Effective mass along ∇z from the ground state's density, in a body-centred tetragonal lattice with space group I4₁md

In the infinite continuum, H = −∇² + (∇²√ρ)/√ρ has ground state √ρ, where

ρ = 1 − 0.25 C₁ − 0.35 C₂
C₁ = cos x cos z − cos y sin z
C₂ = cos 2x cos y cos z + cos x cos 2y sin z

The coordinates are the phases of the reciprocal basis vectors, in which ∇² = ∂x² + ∂y² + 1.5∂z². For small k along ∇z the lowest band is φ|k|². Bound φ = m/m*, which is also a mean-field condensate's superfluid fraction at this density.

Bounds are rounded outwards (lower ones down, upper ones up). Percentages come from the printed numbers.

For periodic u, the state √ρ exp(iκ(z + u)) has energy κ²J, where J = ⟨ρ|∇(z + u)|²⟩ is a mean over the cell. The best u is exact to order κ², so φ = min J/1.5. Subdividing the cell proves 0.39 ≤ ρ ≤ 1.61, so φ ≥ 0.39. By Cauchy–Schwarz, any conserved current also gives a lower bound. A uniform one gives φ ≥ 1/⟨1/ρ⟩ ≥ 0.93, and straight streamlines (Leggett) the mean of each line's harmonic mean, φ ≥ 0.93. At fixed z, ρ averages to 1, so no u(z) improves on φ ≤ 1.

Any u has a residual r = ∇·ρ∇(z + u), and correcting it would lower J by exactly ⟨r (−∇·ρ∇)⁻¹ r⟩. Replacing ρ there by its extremes puts the minimum between J − R/0.39 and J − R/1.61, where R = ⟨r (−∇²)⁻¹ r⟩. These 13 waves are needed, with −∇²f = tf:

wave | t | mean square
f₁ = cos x sin z + cos y cos z | 2.5 | 1/2
f₂ = cos 2x cos y sin z − cos x cos 2y cos z | 6.5 | 1/4
f₃ = cos 2x + cos 2y | 4 | 1
f₄ = cos 2x cos 2y | 8 | 1/4
f₅ = cos x cos y cos 2z | 8 | 1/8
f₆ = cos x cos y sin 2z | 8 | 1/8
f₇ = cos 2x cos 2z − cos 2y cos 2z | 10 | 1/2
f₈ = cos 2x sin 2z − cos 2y sin 2z | 10 | 1/2
f₉ = cos 3x cos y cos 2z + cos x cos 3y cos 2z | 16 | 1/4
f₁₀ = cos 3x cos y sin 2z + cos x cos 3y sin 2z | 16 | 1/4
f₁₁ = cos 4x sin 2z − cos 4y sin 2z | 22 | 1/2
f₁₂ = cos 3x cos 3y cos 2z | 24 | 1/8
f₁₃ = cos 4x cos 2y sin 2z − cos 2x cos 4y sin 2z | 26 | 1/4

∇z·∇C₁ = −1.5 f₁ and ∇z·∇C₂ = −1.5 f₂. So u = 0 has r = 0.375 f₁ + 0.525 f₂ and R = 0.375²×(1/2)/2.5 + 0.525²×(1/4)/6.5 ≈ 0.03873, giving 0.933 ≤ φ ≤ 0.984. Next vary u in f₁ and f₂.

−∇·(C₁∇f₁) = 4 f₅ + (5/4) f₈
−∇·(C₂∇f₁) = f₄ + f₆ + (3/4) f₇ + (3/2) f₁₀
−∇·(C₁∇f₂) = −f₃ − 3 f₄ + 3 f₆ + (7/4) f₇ + (5/2) f₁₀
−∇·(C₂∇f₂) = −f₅ − (5/8) f₈ − 2 f₉ + (11/8) f₁₁ − 3 f₁₂ + (13/8) f₁₃

With coefficients c₁ and c₂, J = 1.5 − 0.375 c₁ − 0.2625 c₂ + 1.25 c₁² + 1.625 c₂². Near its minimum, u = 0.15 f₁ + 0.08 f₂ has J ≈ 1.46128 and
r = 0.005 f₂ − 0.02 f₃ − 0.0075 f₄ + 0.122 f₅ + 0.1125 f₆ + 0.074375 f₇ + 0.029375 f₈ − 0.056 f₉ + 0.12875 f₁₀ + 0.0385 f₁₁ − 0.084 f₁₂ + 0.0455 f₁₃.
Then R ≈ 0.00125 (its largest parts being 22% from f₇, 21% from f₁₀ and 19% from f₅), so 0.9720 ≤ φ ≤ 0.9737. The best u has the symmetry of ∇z·∇ρ, and all such waves up to a cutoff give:

symmetrized waves in u | J/1.5 ≤ | φ ≥ | φ ≤ | width/(1 − φ) | time
5 with t ≤ 6.5 | 0.9742 | 0.9721 | 0.9737 | 6.0% | 1 ms
13 with t ≤ 10.5 | 0.97360 | 0.97281 | 0.97341 | 2.2% | 5 ms
33 with t ≤ 24 | 0.973295 | 0.973215 | 0.973275 | 0.22% | 26 ms
78 with t ≤ 42.5 | 0.9732596 | 0.9732547 | 0.9732584 | 0.014% | 24 ms
177 with t ≤ 78.5 | 0.97325733 | 0.97325718 | 0.97325730 | 0.00045% | 35 ms

So 1.02747752 ≤ m*/m ≤ 1.02747765. Second order in ρ − 1 gives 1 − 0.03873/1.5, which is provably too high, by about 3.5% of 1 − φ. Along ∇x, φ lies in [0.9812, 0.9813], so that direction is lighter.

Changing the modulation gives:

ρ | second order | certified φ
1 − 0.125 C₁ − 0.175 C₂ | 0.9935 | [0.9934, 0.9935]
1 − 0.35 C₂ | 0.9929 | [0.9928, 0.9929]
1 − 0.25 C₁ | 0.9813 | [0.9809, 0.9810]